Rydberg blockade on a 26-site patch of the square lattice, at detuning Δ = 0.5

26 atoms sit on a square grid of spacing 1 (dots are empty):
  .  .  1  2  3  4
  .  5  6  7  8  9
 10 11 12 13 14  .
 15 16 17 18 19  .
 20 21 22 23 24  .
 25 26  .  .  .  .
A radius of 2.1 blockades 102 pairs. No such pair may be doubly excited. In units of half the Rabi frequency, H = −Σ σˣᵢ − Δk on the allowed configurations, where k counts excited atoms and Δ = 0.5. Bound the lowest energy E₀.

Bounds, including those on Hψ/ψ, ⟨k⟩ and the cliques' levels, are rounded outwards (lower ones down, upper ones up). Widths come from the printed bounds.

Keeping the blockade only inside the cliques {1,2,6,7}, {3,4,8,9}, {5,10,11,12,16}, {13,17,18,19,23}, {14,24}, {15,20,21,25}, {22,26} enlarges the space, which can only lower the energy. Each clique is then a superatom whose drive grows as √size, with lowest level −(0.5 + √(0.25 + 4×5))/2 = −2.5, −(0.5 + √(0.25 + 4×4))/2 > −2.266 and −(0.5 + √(0.25 + 4×2))/2 > −1.687, so E₀ ≥ −2×2.5 − 3×2.266 − 2×1.687 = −15.172.

Off-diagonal elements are ≤ 0, so E₀ ≥ min Hψ/ψ for any ψ > 0 (Barta). The N(k) configurations with k excitations leave at most F(k) atoms free to be excited. Take ψ = 0.54ᵏ. Then Hψ/ψ (last column) is lowest for an excited set that leaves the most free:
k | N | such a set | its free atoms | F | −k/0.54 − 0.5k − 0.54F ≥
0 | 1 | {} | {1…26} | 26 | −14.04
1 | 26 | {4} | {1,5,6,7,10…26} | 21 | −13.7
2 | 223 | {1,4} | {10,11,13…26} | 16 | −13.35
3 | 778 | {1,4,10} | {13,14,17,18,19,21…26} | 11 | −13
4 | 1113 | {1,4,10,25} | {13,14,17,18,19,22,23,24} | 8 | −13.73
5 | 557 | {2,5,9,15,26} | {18,19,23,24} | 4 | −13.92
6 | 66 | {1,4,10,13,21,24} | {} | 0 | −14.12
So this ψ gives E₀ ≥ −14.12. From above, ψ = 0.5ᵏ weights the rows by N×0.25ᵏ ≈ 1, 6.50, 13.9, 12.2, 4.35, 0.544, 0.0161. The unrounded weights give ⟨k⟩ ≥ 2.3648, so E₀ ≤ −(0.5 + 2/0.5)⟨k⟩ ≤ −10.64.

Now let ψ be any function of k. Barta gives E₀ ≥ −13.47 if every ratio r(k) = ψ(k+1)/ψ(k) has F(k)r(k) ≤ 13.47 − 0.5k − k/r(k−1). Rounding each down:
  r(0) = 13.47/26 → 0.518
  r(1) = (13.47 − 0.5 − 1/0.518)/21 → 0.525
  r(2) = (13.47 − 1 − 2/0.525)/16 → 0.541
  r(3) = (13.47 − 1.5 − 3/0.541)/11 → 0.584
  r(4) = (13.47 − 2 − 4/0.584)/8 → 0.577
  r(5) = (13.47 − 2.5 − 5/0.577)/4 → 0.576
and finally 13.47 − 3 − 6/0.576 ≈ 0.053 ≥ 0. This is a tridiagonal eigenproblem with squared off-diagonals (k+1)F(k) = 26, 42, 48, 44, 40, 24. Rayleigh's upper bound replaces F(k) by its mean (k+1)N(k+1)/N(k), giving 26, 2²×223/26 ≈ 34.3, 3²×778/223 ≈ 31.4, 4²×1113/778 ≈ 22.9, 5²×557/1113 ≈ 12.5, 6²×66/557 ≈ 4.27.

Or each excited atom brings its own factor:
atoms | neighbours | factor | true occupation ≈
4, 25 | 4: {2,3,8,9} | 0.69 | 0.22
9, 26 | 9: {3,4,7,8,14} | 0.69 | 0.19
24 | 24: {14,18,19,22,23} | 0.68 | 0.18
1, 10 | 1: {2,3,5,6,7,12} | 0.63 | 0.20
2, 15 | 2: {1,3,4,6,7,8,13} | 0.59 | 0.10
3, 20 | 3: {1,2,4,7,8,9,14} | 0.44 | 0.05
5 | 5: {1,6,7,10,11,12,16} | 0.55 | 0.10
19, 23 | 19: {8,13,14,17,18,23,24} | 0.58 | 0.10
6, 11 | 6: {1,2,5,7,8,11,12,13,17} | 0.53 | 0.07
8, 21 | 8: {2,3,4,6,7,9,13,14,19} | 0.38 | 0.04
14, 22 | 14: {3,7,8,9,12,13,18,19,24} | 0.53 | 0.08
18 | 18: {7,12,13,14,16,17,19,22,23,24} | 0.37 | 0.04
7, 16 | 7: {1,2,3,5,6,8,9,12,13,14,18} | 0.41 | 0.03
13, 17 | 13: {2,6,7,8,11,12,14,17,18,19,23} | 0.48 | 0.07
12 | 12: {1,5,6,7,10,11,13,14,16,17,18,22} | 0.36 | 0.03
Of the 2764 configurations, none is worse than the first of these three:
  none excited, all free: −2×0.63 − 2×0.59 − 2×0.44 − 4×0.69 − 0.55 − 4×0.53 − 2×0.41 − 2×0.38 − 0.36 − 2×0.48 − 0.37 − 2×0.58 − 0.68 ≥ −13.860
  {4,7,11,19,22,25} excited, none free: −3 − 2/0.69 − 1/0.41 − 2/0.53 − 1/0.58 ≥ −13.836
  {1,9,10,13,21,24} excited, none free: −3 − 2/0.63 − 1/0.69 − 1/0.48 − 1/0.38 − 1/0.68 ≥ −13.810
So E₀ ≥ −13.860, against −14.12 with one factor.

Barta's and Rayleigh's bounds, each optimized separately, with parameters counted after symmetry and widths relative to the 8.0362 that driving provably gains below −3:
  ψ(k), from the two tridiagonal eigenvalues (6 parameters): [−13.4650, −10.6948], 34%
  a factor per excited atom (15 parameters): [−13.8326, −10.9446], 36%
  × a function of k (20 parameters): [−12.5514, −10.9682], 20%
  × a factor per free atom (35 parameters, 0.2 s): [−11.3695, −11.0299], 4.2%
  × pair factors at distance 2 in the blockade graph (97 parameters, 3 s): [−11.2002, −11.0325], 2.1%
  eigenvector (all 2764 configurations): [−11.0363, −11.0362]

Elsewhere ψ(k) gives [−5.21, −4.71] at Δ = −4, [−11.92, −9.59] at Δ = 0, [−19.30, −15.28] at Δ = 2 and [−121.19, −120.21] at Δ = 20. For large Δ the ends approach −6Δ − 24/Δ and −6Δ − 4.27/Δ.